Barta's bound for the Heisenberg model on a 9-site fragment of the square lattice

For 9 spins 1/2, H = Σ Sᵢ·Sⱼ over 10 bonds: 1–3, 2–3, 2–5, 3–6, 4–5, 4–8, 5–6, 5–9, 7–8, 8–9. Bound the lowest energy E with total Sᶻ = 3/2, and the step from E to the lowest energy with Sᶻ = 5/2.

Bounds are rounded outwards (lower ones down, upper ones up) unless marked “about”. Errors and the step's range come from the printed bounds.

Rotating the sublattice {3,5,8} by π about z (Marshall) makes every exchange element −1/2, so E ≥ min Hψ/ψ for any ψ > 0 on the 84 configurations with 3 spins down. By Lieb–Mattis the ground state has spin (6 − 3)/2 = 3/2, so E is its energy. If a counts antiparallel bonds, ψ = 1 has Hψ/ψ = 2.5 − a. As a is at most 10 and averages 10×2×3×6/(9×8) = 5, −7.5 ≤ E ≤ −2.500.

Take ψ = tᵃ with t = 1.36. Exchanging an antiparallel bond's spins adds −½t^(the change in a) to the diagonal energy. The worst configuration at each a:
a | configurations | down spins of the worst | Hψ/ψ
10 | 1 | {3,5,8} | −2.5 − ½(2t⁻² + 4t⁻³ + 4t⁻⁴) ≥ −4.421
8 | 2 | {3,5,7} | −1.5 − ½(t² + 3t⁻² + 2t⁻³ + 2t⁻⁴) ≥ −3.926
7 | 6 | {3,4,5} | −1 − ½(t³ + 1 + 3t⁻² + 2t⁻³) ≥ −3.967
6 | 15 | {2,3,8} | −0.5 − ½(t⁴ + t + 1 + 2t⁻¹ + t⁻²) ≥ −4.397
5 | 34 | {1,4,5} | −½(t³ + t² + 3) ≥ −3.683
4 | 18 | {2,4,5} | 0.5 − ½(2t³ + 2t²) ≥ −3.866
3 | 4 | {2,3,6} | 1 − ½(3t²) ≥ −1.775
2 | 4 | {1,2,3} | 1.5 − ½(t⁴ + t³) ≥ −1.469
So E ≥ −4.421. Raising t worsens the row a = 6, and lowering it a = 10. Numerically, those values of a hold 14% and 46% of the true state's weight.

For comparison, H is the sum of the stars of 3 and 4 bonds around {3,5,8}, with the minima −(3 + 2)/4 and −(4 + 2)/4, so E ≥ −2×1.25 − 1.5 = −4.

The eigenvector certifies −3.89990 ≤ E ≤ −3.89989. Barta's and Rayleigh's bounds, each optimized, with parameters counted after symmetry and errors relative to that upper end:
  tᵃ (1 parameter): −4.409 (13%) and −3.679 (5.7%)
  a factor per bond and site (6 parameters): −4.022 (3.1%) and −3.800 (2.6%)
  + pairs at distance 2 (10 parameters): −3.938 (0.98%) and −3.89961 (0.0072%)
  + all pairs (12 parameters): −3.932 (0.82%) and −3.89962 (0.0069%)
Rayleigh's best t is about 1.633, and at its unrounded value Barta's bound is about −6.5.

With 2 spins down, such functions give [−2.266684, −2.266682]. So by them alone the step lies between −2.266684 + 3.89962 = 1.632936 and −2.266682 + 3.932 = 1.665318. That sector's eigenvector certifies [−2.266683, −2.266682], and the two eigenvectors narrow the difference to [1.633207, 1.633218].